The 1sσ level of FBe¹²⁺ at R = 0.15 bohr

An electron in ℝ³ has H = −½Δ − 9/r_A − 4/r_B in atomic units, with A and B fixed 0.15 apart. In ξ = (r_A+r_B)/0.15 and η = (r_B−r_A)/0.15, 1sσ has axial angular momentum m = 0, no node in ξ and no node in η. We enclose the 1sσ eigenvalue E.

Bounds are rounded outwards (lower ones down, upper ones up). Gaps and percentages come from the printed numbers, unless stated otherwise.

At R = 0 the level is the 1s state of charge 13, at −169/2. At large R, 1sσ becomes A's n = 1 parabolic state with n₁ = 0, n₂ = 0, at −81/2.

With E = −(800/9)p², 2r_Ar_B(H−E) splits into
X = −∂(ξ²−1)∂ + p²(ξ²−1) − 1.95ξ on ξ > 1 and Y = −∂(1−η²)∂ + p²(1−η²) − 0.75η on |η| < 1.
Let α be X's lowest eigenvalue, and β Y's lowest. Both grow with p, and they cancel at the p of 1sσ. So any p and λ with α ≥ λ ≥ −β prove E ≥ −(800/9)p², and the reverse inequalities prove the reverse.

For a lower bound take p = 0.86 and λ = −0.37, and put ν = 1.95/2p = 195/172 and x = 1.72(ξ−1). Expand in Laguerre functions, f = e^(−x/2) Σ cₖLₖ(x). X is the diagonal 3.44(k+1/2) − ν(ν−1) − 1.95, plus D†D with D = x d/dx + x/2 − 23/172. D†D is a sum of squares that link neighbouring k. Dropping the squares that reach k ≥ 2 can only lower X + 0.37. It leaves a diagonal tail ≥ 6.86 and this form, exact in the proof and rounded here:
−0.01160c₀² + 3.428c₁² + (0.1337c₀ + c₁)².
Gaussian elimination, here and below on the exact form, gives the pivots 0.00628 (c₀), 1.58 (c₁). Each negative one counts an eigenvalue under λ, and with no negative pivot, α ≥ −0.37.

On series Σ (2l+1)uₗPₗ(η) of Legendre polynomials, Y − 0.37 has the form Σ [(2l+1)(l²+l−1.12)uₗ² + 0.75(l+1)(uₗ−uₗ₊₁)² + 0.7396(l+1)(l+2)(uₗ−uₗ₊₂)²/(2l+3)]. Dropping the squares that reach l ≥ 4 leaves a tail ≥ 18.88 and this symmetric 4×4 band matrix:
l | diagonal | to l+1 | to l+2 | pivot
0 | 0.1231 | −0.75 | −0.4931 | 0.123
1 | 5.778 | −1.5 | −0.8875 | 1.21
2 | 28.64 | −2.25 | – | 9.85
3 | 79.30 | – | – | 75.5
With no negative pivot, β ≥ 0.37 and E ≥ −(800/9)(0.86)² ≥ −65.75.

For an upper bound keep every square, but set the coefficients with k ≥ 2 or l ≥ 4 to zero, which can only raise α and β. At p = 0.855, λ = −0.38 and ν = 65/57, X + 0.38 gives
−0.02005c₀² + 3.400c₁² + (0.1404c₀ + c₁)² + (−0.8596c₁)²,
which is about −0.00034 at (c₀, c₁) = (1, 0), so α < −0.38. Y − 0.38 gives Σ [(2l+1)(l²+l−1.13)uₗ² + 0.75(l+1)(uₗ−uₗ₊₁)² + 0.731025(l+1)(l+2)(uₗ−uₗ₊₂)²/(2l+3)], which is about −0.42 at (u₀, u₁, u₂, u₃) = (27, 4, 1, 0). So β < 0.38 and E < −64.98.

Keeping N Laguerre and L Legendre terms, and tuning p, gives these bounds on E. The spreads are the distances between the two bounds on α, and on β, at the true p.
N | L | α spread | β spread | lower | upper | gap/(−E) | time
0 | 0 | – | – | −142 | none | – | 6 ms
2 | 2 | 0.0006 | 0.5 | −91.4 | −64.8 | 41% | 6 ms
2 | 4 | 0.0006 | 0.0007 | −65.390 | −65.344 | 0.070% | 5 ms
3 | 6 | 5×10⁻⁵ | 8×10⁻⁸ | −65.3517 | −65.3498 | 0.0029% | 7 ms
4 | 6 | 7×10⁻⁶ | 8×10⁻⁸ | −65.35060 | −65.35036 | 0.00037% | 6 ms
5 | 6 | 1×10⁻⁶ | 8×10⁻⁸ | −65.350472 | −65.350430 | 6.4×10⁻⁵% | 5 ms
6 | 6 | 2×10⁻⁷ | 8×10⁻⁸ | −65.350452 | −65.350441 | 1.7×10⁻⁵% | 6 ms
8 | 8 | 1×10⁻⁸ | <10⁻¹¹ | −65.35044404 | −65.35044360 | 6.7×10⁻⁷% | 8 ms
The first row, with no squares, solves 2p + 0.975/p − 0.950625/p² = 2.7. With long cuts but one whole group of squares omitted, the bound is −89.9 without 0.75(1−η) (38% too low), −89.9 without p²(1−η²) (38% too low) and −65.84 without D†D (0.75% too low).

Uncertified, the eigenfunctions of X and Y for 1sσ have ⟨ξ⟩ = 1.616, ⟨ξ²⟩ = 2.985, ⟨η⟩ = 0.271 and ⟨η²⟩ = 0.378. So ⟨1/r_A⟩ = (40/3)(1.616 + 0.271)/(2.985 − 0.378) = 9.65, ⟨1/r_B⟩ = (40/3)(1.616 − 0.271)/(2.985 − 0.378) = 6.88. Their unrounded values give ⟨−½Δ⟩ = 49.0 and, by the virial theorem, dE/dR = 109.

Changing the number of ξ nodes from 0, cuts that reach a gap of 0.01% before rounding give:
level | ξ, η nodes | p | N | L | E
1sσ | 0, 0 | 0.86 | 3 | 5 | [−65.352, −65.349]
2sσ | 1, 0 | 0.46 | 5 | 4 | [−18.464, −18.462]
3sσ | 2, 0 | 0.31 | 7 | 4 | [−8.5721, −8.5717]
4sσ | 3, 0 | 0.24 | 16 | 4 | [−4.9306, −4.9305]
5sσ | 4, 0 | 0.19 | 31 | 3 | [−3.1989, −3.1985]
Written as −169/(2(n−δ)²), their midpoints have the quantum defects δ ≈ −0.137, −0.139, −0.140, −0.140 and −0.140.